Where Temple's bound loses for ¹A₁, ³A₁ and ³E in two electrons on charges 3/2, 1/2, 1/2 and 1/2 (regular tetrahedron, R = 2.5 bohr)

Two electrons move in the continuum around fixed point charges: X(1), X(2), X(3) and X(4) form a regular tetrahedron of edge R, where R = 2.5. In atomic units Ĥ = h₁ + h₂ + 1/r₁₂, with h = −∇²/2 − (3/2)/r_X(1) − (1/2)/r_X(2) − (1/2)/r_X(3) − (1/2)/r_X(4). Energies omit the Coulomb energy among the centres, 3·(1/4)/2.5 + 3·(3/4)/2.5 = 1.2. The point group is C3v, with X(1) at (0, 0, 1.02), X(2) at (1.44, 0, −1.02), X(3) at (−0.72, 1.25, −1.02) and X(4) at (−0.72, −1.25, −1.02). In each of the sectors ¹A₁ (totally symmetric), ³A₁ and ³E (transforming like x), the levels are E₀ ≤ E₁ ≤ …, with each multiplet counted once. How is a trial function's residual spread over kinetic energy, and what does weighting it gain?

Bounds are rounded outwards (lower ones and ρ down, upper ones up), and gaps and percentages come from the printed numbers. Gaps, w and w·m are rounded up, and shares of ‖r‖² down.

Certified lower bounds on the levels of h include −1.7428 (1a₁), −1.0413 (2a₁), −0.8415 (1e), −0.6465 (3a₁), −0.5154 (4a₁), −0.5129 (2e) and −0.4642 (3e). Their sums bound the levels of Ĥ, as the repulsion is positive. Bazley's projection, 1/r₁₂ ≥ (Q r₁₂ Q)⁻¹ with Q spanned by the pairs of 38 orbitals, restores part of it:

sector | some low configurations without repulsion | Bazley's E₀ ≥ | Bazley's E₁ ≥
¹A₁ | (1a₁)² −3.4856, 1a₁ 2a₁ −2.7841, 1a₁ 3a₁ −2.3893 | −2.7586 | −2.2964
³A₁ | 1a₁ 2a₁ −2.7841, 1a₁ 3a₁ −2.3893, 1a₁ 4a₁ −2.2582 | −2.4047 | −2.0810
³E | 1a₁ 1e −2.5843, 1a₁ 2e −2.2557, 1a₁ 3e −2.2070 | −2.2174 | −1.9774

For a normalized ψ of K symmetrized correlated Gaussians, λ = ⟨Ĥ⟩ is an upper bound and r = (Ĥ − λ)ψ is the residual. If λ < ρ ≤ E₁, then (Ĥ − E₀)(Ĥ − ρ) ≥ 0, which gives Temple's E₀ ≥ λ − ‖r‖²/(ρ − λ). Even with half its kinetic energy, h is certified to stay above −3.1. So with T the electrons' kinetic energy and any s > 0, Ĥ + c ≥ (T + s)/2 for c = 6.2 + s/2. Dividing the product by Ĥ + c discounts the residual's short wavelengths, and gives the weighted bound E₀ ≥ λ − μ(ρ + c)/(ρ − λ) for a certified μ ≥ 2⟨r|(T + s)⁻¹|r⟩. Both norms are rounded up far enough to cover the rounding of λ.

Both norms come from m(t) = ⟨r|exp(−tT)|r⟩, in which kinetic energies above about 1/t are damped: ‖r‖² = m(0), and μ must be at least 2∫exp(−st)m(t)dt over t > 0. That integrand is convex, so trapezoids overestimate it, and any μ ≥ Σ w·m will do. The weight w is exp(−st) times the lengths of the intervals beside t, with 2/s for the unbounded one. Each sector's first table has m for several bases, and that sum for the largest, all rounded up. Its second compares some smaller bases' gaps with their error, estimated by the height δ of their λ above the best one.

¹A₁ has ρ = −2.297, s = 2 and c = 7.2:

t | m, K = 8 | m, K = 32 | m, K = 128 | w | w·m
0 | 0.766 | 0.161 | 0.0272 | 2.00×10⁻⁵ | 5.44×10⁻⁷
2×10⁻⁵ | not computed | not computed | 0.00149 | 0.000100 | 1.49×10⁻⁷
0.0001 | not computed | 0.0313 | 0.000484 | 0.000480 | 2.33×10⁻⁷
0.0005 | not computed | 0.0146 | 0.000151 | 0.00190 | 2.87×10⁻⁷
0.002 | 0.161 | 0.00580 | 5.62×10⁻⁵ | 0.00947 | 5.33×10⁻⁷
0.01 | 0.0610 | 0.00145 | 1.68×10⁻⁵ | 0.0471 | 7.92×10⁻⁷
0.05 | 0.0188 | 0.000318 | 3.87×10⁻⁶ | 0.172 | 6.66×10⁻⁷
0.2 | 0.00416 | 7.62×10⁻⁵ | 7.89×10⁻⁷ | 0.637 | 5.03×10⁻⁷
1 | 0.000451 | 6.51×10⁻⁶ | 6.75×10⁻⁸ | 0.244 | 1.65×10⁻⁸

The sum is at most 3.73×10⁻⁶. With μ = 3.73×10⁻⁶ and λ = −2.7274512 the gap is 3.73×10⁻⁶·4.903/0.4304512 ≤ 0.0000425, against Temple's 0.0272/0.4304512 ≤ 0.0632. So E₀ ∈ [−2.7274937, −2.7274512].

K | λ | δ | ‖r‖² | μ | Temple gap/δ | weighted gap/δ
1 | −2.533 | 0.194 | 2.02 | 0.304 | 44 | 33
2 | −2.669 | 0.0585 | 1.84 | 0.104 | 85 | 23
4 | −2.702 | 0.0255 | 1.25 | 0.0453 | 121 | 22
16 | −2.7264 | 0.00105 | 0.374 | 0.00231 | 830 | 25
32 | −2.72733 | 0.000121 | 0.161 | 0.000288 | 3092 | 27

³A₁ has ρ = −2.081, s = 2 and c = 7.2:

t | m, K = 8 | m, K = 32 | m, K = 128 | w | w·m
0 | 0.730 | 0.182 | 0.0258 | 2.00×10⁻⁵ | 5.16×10⁻⁷
2×10⁻⁵ | not computed | not computed | 0.00140 | 0.000100 | 1.40×10⁻⁷
0.0001 | not computed | 0.0399 | 0.000475 | 0.000480 | 2.28×10⁻⁷
0.0005 | not computed | 0.0122 | 0.000182 | 0.00190 | 3.46×10⁻⁷
0.002 | 0.162 | 0.00465 | 7.60×10⁻⁵ | 0.00947 | 7.20×10⁻⁷
0.01 | 0.0495 | 0.00150 | 2.86×10⁻⁵ | 0.0471 | 1.35×10⁻⁶
0.05 | 0.0159 | 0.000431 | 8.40×10⁻⁶ | 0.172 | 1.45×10⁻⁶
0.2 | 0.00400 | 9.47×10⁻⁵ | 1.77×10⁻⁶ | 0.637 | 1.13×10⁻⁶
1 | 0.000551 | 8.19×10⁻⁶ | 1.31×10⁻⁷ | 0.244 | 3.20×10⁻⁸

The sum is at most 5.92×10⁻⁶. With μ = 5.92×10⁻⁶ and λ = −2.4002984 the gap is 5.92×10⁻⁶·5.119/0.3192984 ≤ 0.0000950, against Temple's 0.0258/0.3192984 ≤ 0.0809. So E₀ ∈ [−2.4003934, −2.4002984].

K | λ | δ | ‖r‖² | μ | Temple gap/δ | weighted gap/δ
1 | −2.207 | 0.193 | 1.70 | 0.273 | 70 | 57
2 | −2.343 | 0.0573 | 1.62 | 0.0870 | 108 | 30
4 | −2.379 | 0.0213 | 1.12 | 0.0297 | 176 | 24
16 | −2.3991 | 0.00120 | 0.365 | 0.00224 | 956 | 30

³E has ρ = −1.978, s = 2 and c = 7.2:

t | m, K = 8 | m, K = 32 | m, K = 128 | w | w·m
0 | 0.649 | 0.166 | 0.0284 | 2.00×10⁻⁵ | 5.68×10⁻⁷
2×10⁻⁵ | not computed | not computed | 0.00215 | 0.000100 | 2.15×10⁻⁷
0.0001 | not computed | 0.0407 | 0.000914 | 0.000480 | 4.39×10⁻⁷
0.0005 | not computed | 0.0137 | 0.000362 | 0.00190 | 6.88×10⁻⁷
0.002 | 0.154 | 0.00670 | 0.000177 | 0.00947 | 1.68×10⁻⁶
0.01 | 0.0464 | 0.00258 | 7.56×10⁻⁵ | 0.0471 | 3.57×10⁻⁶
0.05 | 0.0169 | 0.000725 | 2.66×10⁻⁵ | 0.172 | 4.58×10⁻⁶
0.2 | 0.00528 | 0.000174 | 6.88×10⁻⁶ | 0.637 | 4.39×10⁻⁶
1 | 0.000652 | 1.83×10⁻⁵ | 5.34×10⁻⁷ | 0.244 | 1.31×10⁻⁷

The sum is at most 1.63×10⁻⁵. With μ = 1.63×10⁻⁵ and λ = −2.213591 the gap is 1.63×10⁻⁵·5.222/0.235591 ≤ 0.000362, against Temple's 0.0284/0.235591 ≤ 0.121. So E₀ ∈ [−2.213953, −2.213591].

K | λ | δ | ‖r‖² | μ | Temple gap/δ | weighted gap/δ
1 | −2.020 | 0.194 | 1.29 | 0.243 | 158 | 156
2 | −2.155 | 0.0586 | 1.37 | 0.0818 | 132 | 41
4 | −2.194 | 0.0196 | 0.974 | 0.0300 | 230 | 37
16 | −2.2120 | 0.00159 | 0.338 | 0.00279 | 908 | 39

At most 2.72 m(t) of ‖r‖² can lie at kinetic energies T < 1/t, so the rest lies higher. That share is shown for the largest basis, using a lower bound on its ‖r‖². The table also gives the factors by which the error and the two norms fall as K grows, and the enclosure's width relative to the ionization energy (the ion's ground energy, from a separate trial function, less this level's upper bound: −1.742 + 2.727 = 0.985 for ¹A₁, −1.742 + 2.400 = 0.658 for ³A₁, −1.742 + 2.213 = 0.471 for ³E).

sector | share of ‖r‖² | K | δ falls by | μ by | ‖r‖² by | width | seconds for the largest basis
¹A₁ | 1 − 2.72·0.00149/0.0271 ≥ 85% at T > 50000 | 4 → 32 | 211 | 157 | 7.8 | 0.0043% | 52
³A₁ | 1 − 2.72·0.00140/0.0257 ≥ 85% at T > 50000 | 2 → 16 | 48 | 39 | 4.4 | 0.014% | 45
³E | 1 − 2.72·0.00215/0.0283 ≥ 79% at T > 50000 | 2 → 16 | 37 | 29 | 4.1 | 0.077% | 55